Ising model on the fcc lattice, with J₁, J₂, J₃ and h

The infinite fcc lattice consists of the integer points (x, y, z) with x + y + z even, with metric R² = x² + y² + z². Each site has a spin σ = ±1, and H = Σ J σᵢσⱼ − Σ h σᵢ, counting each pair once, with couplings labelled by symmetry class.

class | R² | example | pairs per site
1 | 2 | (0,0,0) to (1,1,0) | 6
2 | 4 | (0,0,0) to (2,0,0) | 3
3 | 6 | (0,0,0) to (2,1,1) | 12

Bound the ground-state energy per site, E₀, for (J₁, J₂, J₃, h) = (3, −1, −1, 1), (5, 3, −1, 32), (2, 2, 1, 17), (4, 1, 1, 72) and (8, 1, 4, 56).

With spatial averages M = ⟨σ⟩ and C = ⟨σᵢσⱼ⟩, the energy per site is E = 6J₁C₁ + 3J₂C₂ + 12J₃C₃ − hM. An inequality that holds in every state of a small cluster can be averaged over all the cluster's symmetry images. That makes it a linear constraint on these moments in any configuration, periodic or not. Below, a, b, c, … are the values on a cluster's sites, in order, and brackets give the classes of their pairs. Each step adds a constraint that the last optimum violates, and minimizes E again. The steps were picked from a wider search, with the final certificate known.

For (3, −1, −1, 1), E = −M + 18C₁ − 3C₂ − 12C₃. Term by term, E ≥ −34 at the moments (M, C₁, C₂, C₃) = (1, −1, 1, 1).
On the pair a (0,0,0), b (1,1,0) [in class 1], L₁ = ⟨(1−a)(1−b)⟩ = 1 − 2M + C₁ ≥ 0. It was −2 at the last optimum; now linear programming gives E ≥ −33 at (0, −1, 1, 1).
On the triangle a (2,0,0), b (1,1,0), c (0,−1,1) [ab in class 1; ac, bc in 3], ⟨(a+b−c)²⟩ = 3 + 2C₁ − 4C₃ ≥ 1, as the sum is odd, so L₂ = 1 + C₁ − 2C₃ ≥ 0. It was −2; now E ≥ −21 at (0, −1, 1, 0).
On (0,0,0), (1,1,0), (1,0,1) [all pairs in class 1], (a+b+c)² ≥ 1 gives L₃ = 1 + 3C₁ ≥ 0. It was −2; now E ≥ −40/3 at (1/3, −1/3, 1, 1/3).
On (0,0,0), (2,0,0), (0,1,1) [ac in 1; ab in 2; bc in 3], (a−b+c)² ≥ 1 gives L₄ = 1 + C₁ − C₂ − C₃ ≥ 0. It was −2/3; now E ≥ −34/3 at (1/3, −1/3, 1/3, 1/3).
On the regular tetrahedron a (0,0,0), b (1,1,0), c (1,0,1), d (0,1,1) [all pairs in class 1], ⟨(a+b+c+d−1)²⟩ = 5 − 8M + 12C₁ ≥ 1, so L₅ = 1 − 2M + 3C₁ ≥ 0. It was −2/3; now E ≥ −11 at (0, −1/3, 1/3, 1/3).
The certificate is E + 11 = (9/2)L₂ + 3L₃ + 3L₄ + (1/2)L₅, in which no term is negative. From above, a search of periodic cells suggests σ = −1 only where 2x + z ≡ 0, 1 mod 4 (4-site cell, chalcopyrite-like order). Per cell 16 of 24, 4 of 12 and 16 of 48 pairs are antiparallel, which matches the optimum, so E₀ = −11.
Relative to the ordering energy (a uniformly random configuration’s energy minus this one’s), 11, the gap went 209%, 200%, 91%, 21%, 3.0%, 0, and dropping one constraint reopens it to 55% (L₂), 55% (L₃), 18% (L₄) or 3.0% (L₅). For general couplings the multipliers are (3J₂ − 12J₃)/2 on L₂, (4J₁ + J₂ + 4J₃ − h)/2 on L₃, −3J₂ on L₄ and h/2 on L₅. Varying h alone, the proof holds for 0 ≤ h ≤ 7.

For (5, 3, −1, 32), E = −32M + 30C₁ + 9C₂ − 12C₃. With L₁ to L₅, E ≥ −31 at (1/2, 0, −1, 1/2).
On (0,0,0), (2,0,0), (1,2,1) [ab in 2; ac, bc in 3], (a+b−c)² ≥ 1 gives L₆ = 1 + C₂ − 2C₃ ≥ 0. It was −1; now E ≥ −25 at (1/2, 0, −1, 0).
On (0,0,0), (2,0,0) [in class 2], L₇ = ⟨(1−a)(1−b)⟩ = 1 − 2M + C₂ ≥ 0. It was −1; now E ≥ −22 at (1/2, 0, 0, 1/2).
On the tetrahedron a (0,−1,−1), b (2,0,0), c (1,1,0), d (1,0,1) [bc, bd, cd in 1; ab, ac, ad in 3], ⟨(b+c+d−a−1)²⟩ = 5 − 4M + 6C₁ − 6C₃ ≥ 1, so L₈ = 2 − 2M + 3C₁ − 3C₃ ≥ 0. It was −1/2; now E ≥ −21 at (1/3, −1/9, −1/3, 1/3).
On a (1,0,−1), b (1,−1,0), c (0,0,0), d (2,0,0), e (1,1,0), f (1,0,1), g (0,1,1) [ab, ac, ad, ae, bc, bd, bf, ce, cf, cg, de, df, ef, eg, fg in 1; af, be, cd in 2; ag, bg, dg in 3], ⟨(a+b+c+d+e+f−g−2)²⟩ = 11 − 20M + 18C₁ + 6C₂ − 6C₃ ≥ 1, so L₉ = 5 − 10M + 9C₁ + 3C₂ − 3C₃ ≥ 0. It was −4/3; now E ≥ −17 at (3/5, 1/5, 1/5, 7/15).
The certificate is E + 17 = L₈ + 3L₉. Take σ = −1 only where x − z ≡ 0 mod 3 (3-site cell). Per cell 10 of 18, 4 of 9 and 12 of 36 pairs are antiparallel, and the moments are (1/3, −1/9, 1/9, 1/3), so E₀ = −17.
Relative to the ordering energy, 17, the gap went 82%, 47%, 29%, 24%, 0, and dropping one constraint reopens it to 2.9% (L₈) or 24% (L₉). The simpler choice of σ = −1 only where x + y − z ≡ 0 mod 4 (2-site cell, L1₁ order) has moments (0, 0, −1, 0), so the certificate's nonzero terms are L₈ = 2 and L₉ = 2, and it lies 2 + 3·2 = 8 above the lower bound.

For (2, 2, 1, 17), E = −17M + 12C₁ + 6C₂ + 12C₃. With L₁ to L₉, E ≥ −22 at (0, −1/3, −1, −1).
On (1,2,−1), (0,0,0), (2,1,1) [all pairs in class 3], (a+b+c)² ≥ 1 gives L₁₀ = 1 + 3C₃ ≥ 0. It was −2; now E ≥ −14 at (0, −1/3, −1, −1/3).
On the square a (1,−1,0), b (0,0,0), c (2,0,0), d (1,1,0) [ab, ac, bd, cd in 1; ad, bc in 2], ⟨(a+b+c+d−1)²⟩ = 5 − 8M + 8C₁ + 4C₂ ≥ 1, so L₁₁ = 1 − 2M + 2C₁ + C₂ ≥ 0. It was −2/3; now E ≥ −25/2 at (1/2, 0, 0, −1/3).
On a (0,0,0), b (2,0,0), c (1,1,0), d (0,−1,1), e (2,−1,1), f (1,1,2) [ac, ad, bc, be in 1; ab, cf, de in 2; ae, af, bd, bf, cd, ce, df, ef in 3], ⟨(a+b+c+d+e+f−1)²⟩ = 7 − 12M + 8C₁ + 6C₂ + 16C₃ ≥ 1, so L₁₂ = 3 − 6M + 4C₁ + 3C₂ + 8C₃ ≥ 0. It was −8/3; now E ≥ −17/2 at (1/2, 0, 0, 0).
On a (0,1,−1), b (2,1,−1), c (0,0,0), d (2,0,0), e (1,1,0), f (1,0,1), g (1,2,1) [ac, ae, bd, be, ce, cf, de, df, ef, eg in 1; ab, cd, fg in 2; ad, af, ag, bc, bf, bg, cg, dg in 3], ⟨(a+b+c+d+e+f+g−2)²⟩ = 11 − 28M + 20C₁ + 6C₂ + 16C₃ ≥ 1, so L₁₃ = 5 − 14M + 10C₁ + 3C₂ + 8C₃ ≥ 0. It was −2; now E ≥ −29/4 at (1/4, 0, −1/2, 0).
The certificate is E + 29/4 = (3/8)L₇ + (9/8)L₁₁ + (7/8)L₁₂ + (5/8)L₁₃. Take σ = −1 only at (0,0,0), (1,1,0), (0,1,3), with periods (2,2,0), (2,0,2), (0,2,2) (8-site cell). Per cell 24 of 48, 18 of 24 and 48 of 96 pairs are antiparallel, which matches the optimum, so E₀ = −29/4.
Relative to the ordering energy, 29/4, the gap went 203%, 93%, 72%, 17%, 0, and dropping one constraint reopens it to 5.2% (L₇), 4.1% (L₁₁), 27% (L₁₂) or 17% (L₁₃). As M = 1/4 − (3/8)L₇ + (3/8)L₁₁ + (1/8)L₁₂ − (1/8)L₁₃, any configuration within ε of E₀ has 1/4 − ε ≤ M ≤ 1/4 + (1/3)ε.

For (4, 1, 1, 72), E = −72M + 24C₁ + 3C₂ + 12C₃. With L₁ to L₁₃, E ≥ −49 at (1, 1, 1, −1/3).
On (0,0,0), (2,1,1) [in class 3], L₁₄ = ⟨(1−a)(1−b)⟩ = 1 − 2M + C₃ ≥ 0. It was −4/3; now E ≥ −249/7 at (4/7, 1/7, 1/7, 1/7).
On a (1,−1,0), b (0,0,0), c (2,0,0), d (1,1,0), e (1,0,1) [ab, ac, ae, bd, be, cd, ce, de in 1; ad, bc in 2], ⟨(a+b+c+d+e−2)²⟩ = 9 − 20M + 16C₁ + 4C₂ ≥ 1, so L₁₅ = 2 − 5M + 4C₁ + C₂ ≥ 0. It was −1/7; now E ≥ −177/5 at (3/5, 1/5, 1/5, 1/5).
On a (1,0,−1), b (1,−1,0), c (0,0,0), d (2,0,0), e (1,1,0), f (0,−1,1), g (1,0,1), k (0,1,1) [ab, ac, ad, ae, bc, bd, bf, bg, ce, cf, cg, ck, de, dg, eg, ek, fg, gk in 1; ag, be, cd, fk in 2; af, ak, bk, df, dk, ef in 3], ⟨(a+b+c+d+e+f+g+k−5)²⟩ = 33 − 80M + 36C₁ + 8C₂ + 12C₃ ≥ 1, so L₁₆ = 8 − 20M + 9C₁ + 2C₂ + 3C₃ ≥ 0. It was −6/5; now E ≥ −69/2 at (3/4, 1/2, 1/2, 1/2).
The certificate is E + 69/2 = (69/4)L₁ + (3/2)L₇ + (39/4)L₁₄ + (3/4)L₁₆. Take σ = −1 only at (0,0,0), with periods (2,2,0), (2,0,2), (0,2,2) (8-site cell). Per cell 12 of 48, 6 of 24 and 24 of 96 pairs are antiparallel, which matches the optimum, so E₀ = −69/2.
Relative to the ordering energy, 69/2, the gap went 42%, 3.1%, 2.6%, 0, and dropping one constraint reopens it to 4.9% (L₁), 1.4% (L₇), 21% (L₁₄) or 2.6% (L₁₆). As C₃ = 1/2 − (9/4)L₁ − (1/2)L₇ + (1/4)L₁₄ + (1/4)L₁₆, any configuration within ε of E₀ has 1/2 − (1/3)ε ≤ C₃ ≤ 1/2 + (1/3)ε.

For (8, 1, 4, 56), E = −56M + 48C₁ + 3C₂ + 48C₃. With L₁ to L₁₆, E ≥ −391/11 at (3/11, −5/33, 1, −1/3).
On the sites of L₈, ⟨(a+b+c+d−1)²⟩ = 5 − 8M + 6C₁ + 6C₃ ≥ 1, so L₁₇ = 2 − 4M + 3C₁ + 3C₃ ≥ 0. It was −6/11; now E ≥ −31 at (0, −1/3, 1/3, −1/3).
On a (1,0,−1), b (0,1,−1), c (2,1,−1), d (1,2,−1), e (0,0,0), f (2,0,0), g (−1,1,0), k (1,1,0), l (3,1,0), m (0,2,0), o (2,2,0), p (1,0,1), r (0,1,1), s (2,1,1), t (1,2,1), add these lines, whose means follow the arrows:
  −6(a + b + c + d + e + f + g + l + m + o + p + r + s + t) − 12k → −96M
  4(ak + bg + bk + ck + cl + dk + eg + ek + fk + fl + gm + gr + km + ko + kp + kr + ks + kt + lo + ls) + 2(be + bm + cf + co + er + fs + mr + os) + ab + ac + ae + af + bd + cd + dm + do + ep + fp + mt + ot + pr + ps + rt + st → 112C₁
  2(br + cs + em + fo + gk + kl) + ad + ap + dt + pt → 16C₂
  3(am + ao + ar + as + bp + bt + cp + ct + de + df + dr + ds + et + ft + mp + op) + 2(ag + al + bf + bo + ce + cm + dg + dl + es + fr + gp + gt + lp + lt + ms + or) → 80C₃
Over 2¹⁵ states the least sum is −48, so L₁₈ = 3 − 6M + 7C₁ + C₂ + 5C₃ ≥ 0. It was −2/3; now E ≥ −235/8 at (3/16, −1/12, 3/8, −1/3).
On a (1,0,−1), b (0,1,−1), c (2,1,−1), d (1,−1,0), e (0,0,0), f (2,0,0), g (1,1,0), k (0,2,0), l (2,2,0), m (0,−1,1), o (2,−1,1), p (1,0,1), r (0,1,1), s (2,1,1), t (1,2,1), u (0,0,2), v (2,0,2), w (1,1,2), add:
  −2(b + c + k + l + m + o + u + v) − 6(a + d + e + f + r + s + t + w) − 8(g + p) → −80M
  4(ad + gp + tw) + 3(ag + dp + gt + pw) + 2(ae + af + bg + cg + de + df + eg + ep + er + fg + fp + fs + gk + gl + gr + gs + mp + op + pr + ps + pu + pv + rt + rw + st + sw) → 76C₁
  2(ef + rs) + ap + dg + gw + pt → 8C₂
  4(ar + as + dr + ds + et + ew + ft + fw) + 2(ak + al + bf + bl + bp + bt + ce + ck + cp + ct + du + dv + eo + es + fm + fr + gm + go + gu + gv + kp + ks + lp + lr + mv + mw + ou + ow + rv + su) → 92C₃
Over 2¹⁸ states the least sum is −48, so L₁₉ = 12 − 20M + 19C₁ + 2C₂ + 23C₃ ≥ 0. It was −1/4; now E ≥ −146/5 at (1/5, −1/10, 2/5, −3/10).
On a cluster of 18 sites, optimized weights (not listed), checked on all 2¹⁸ states, give L₂₀ = 13 − 22M + 21C₁ + 4C₂ + 28C₃ ≥ 0. It was −3/10; now E ≥ −845/29 at (4/29, −5/29, 17/29, −9/29).
The certificate is E + 845/29 = (515/58)L₁₇ + (42/29)L₁₈ + (21/58)L₁₉ + (6/29)L₂₀. Take σ = −1 only where y ≡ 0 mod 2 (2-site cell, L1₀ order). Per cell 8 of 12, 0 of 6 and 16 of 24 pairs are antiparallel, and the moments are (0, −1/3, 1, −1/3), so −845/29 ≤ E₀ ≤ −29. The gap, (6/29)·(2/3) = 4/29, comes from L₂₀ = 2/3. The search did not close it.
Relative to the ordering energy, 29, the gap went 23%, 6.9%, 1.3%, 0.69%, 0.48%, and dropping one constraint widens it to 12% (L₁₇), 1.7% (L₁₈), 0.63% (L₁₉) or 0.69% (L₂₀). The simpler choice of σ = +1 everywhere has moments (1, 1, 1, 1), so the certificate's nonzero terms are L₁₇ = 4, L₁₈ = 10, L₁₉ = 36 and L₂₀ = 44, and it lies (515/58)·4 + (42/29)·10 + (21/58)·36 + (6/29)·44 = 2092/29 above the lower bound.

The searches whose results were kept took 5 s.